Temple and Schur bounds for Fe₄ as a sulfide-bridged cubane

All 4 sites are Fe³⁺ (s = 5/2). H = Σ J Sᵢ·Sⱼ over 6 bonds (model values, cm⁻¹):
J = 250 on 1–2, 1–4, 3–4
J = 200 on 1–3, 2–3, 2–4
Bound E(S), the lowest energy of total spin S, and find the ground state's spin.

Bounds are rounded outwards (lower ones down, upper ones up), and the squared elements w and the terms of Schur's sum are rounded up. Errors and differences come from the printed numbers.

With S(…) summing spins, H is H₀ = 200 S₁·S₃ + 250 S(1,3)·S₄ + 200 S(1,3,4)·S₂ plus V = 50 S₁·S₂. If S(1,3) and S(1,3,4) have spins a and b, H₀ has Kambe's levels ε = −25 a(a+1) + 25 b(b+1) + 100 S(S+1) − 3718.75. Also 50 S₁·S₂ ≥ −50×(5/2)×(5/2 + 1) = −437.5.

By Weyl, a sector's nth level is at least its nth ε − 437.5; ρ is this bound for n = 2. Its first Kambe state has ⟨H⟩ = η ≥ E, where each bond of V adds J × projection factors × the dot product of the groups it joins. V's squared elements w to other states follow from 6j symbols, and only nonzero ones are listed. Temple gives E ≥ η − Σw/(ρ − η) if η < ρ. The Schur complement gives E ≥ L if L < ρ and Σ w/(ε − 437.5 − L) ≤ η − L.

S = 0, 6 multiplets: (a, b) = (5, 5/2) at ε = −4250, (4, 5/2) at −4000, (3, 5/2) at −3800, (2, 5/2) at −3650, …
  η = −4250 + 50×(6/7)×(−35/4) = −4625, and ρ = −4437.5.
  To (4, 5/2) at −4000: w = 50²×275/144 < 4775
  Temple: E ≥ −4625 − 4775/187.5 ≥ −4650.5.
  Schur: L = −4647.8 works, as 4775/210.3 ≤ 22.71 ≤ 22.8.

S = 1, 15 multiplets: (a, b) = (5, 5/2) at ε = −4050, (4, 3/2) at −3925, (5, 7/2) at −3875, (4, 5/2) at −3800, …
  η = −4050 + 50×(6/7)×(−31/4) = −30675/7, between −4382.15 and −4382.14, and ρ = −4362.5.
  To (4, 3/2) at −3925: w = 50²×77/54 < 3565
  To (5, 7/2) at −3875: w = 50²×75/98 < 1914
  To (4, 5/2) at −3800: w = 50²×10571/7056 < 3746
  To (4, 7/2) at −3625: w = 50²×25/2646 < 23.63
  Temple: E ≥ −4382.15 − 9248.63/19.64 ≥ −4853.1, worse than Weyl's −4487.5.
  Schur: L = −4452.8 works, as 3565/90.3 + 1914/140.3 + 3746/215.3 + 23.63/390.3 ≤ 39.48 + 13.65 + 17.4 + 0.07 = 70.6 ≤ 70.65.

Diagonalization certifies −4638.1210 ≤ E(0) ≤ −4638.1209. Errors from that upper end, relative to η − E ≈ −4625 + 4638.1209 = 13.1209, with Schur and Ritz keeping the lowest Kambe states exactly:
  Weyl: ≥ −4687.5 (376%)
  Temple: ≥ −4650.5 (94%)
  1 state: ≥ −4647.8 (74%), ≤ −4625 (100%)
  2 states: ≥ −4638.68 (4.3%), ≤ −4637.32 (6.1%)
  3 states: ≥ −4638.147 (0.20%), ≤ −4638.079 (0.32%)
  5 states: ≥ −4638.1211 (<0.01%), ≤ −4638.1208 (<0.01%)
Second-order perturbation theory, −4625 − 4775/250 ≈ −4644.1, is too low by 46% of η − E.

For other spins Weyl gives E(2) ≥ −4087.5 from (5, 5/2), E(3) ≥ −3487.5 from (5, 5/2), E(4) ≥ −2687.5 from (5, 5/2), and no less for the rest. So S = 0 is lowest, by between −4452.8 + 4638.1209 = 185.3209 and −4382.14 + 4638.121 = 255.981 cm⁻¹.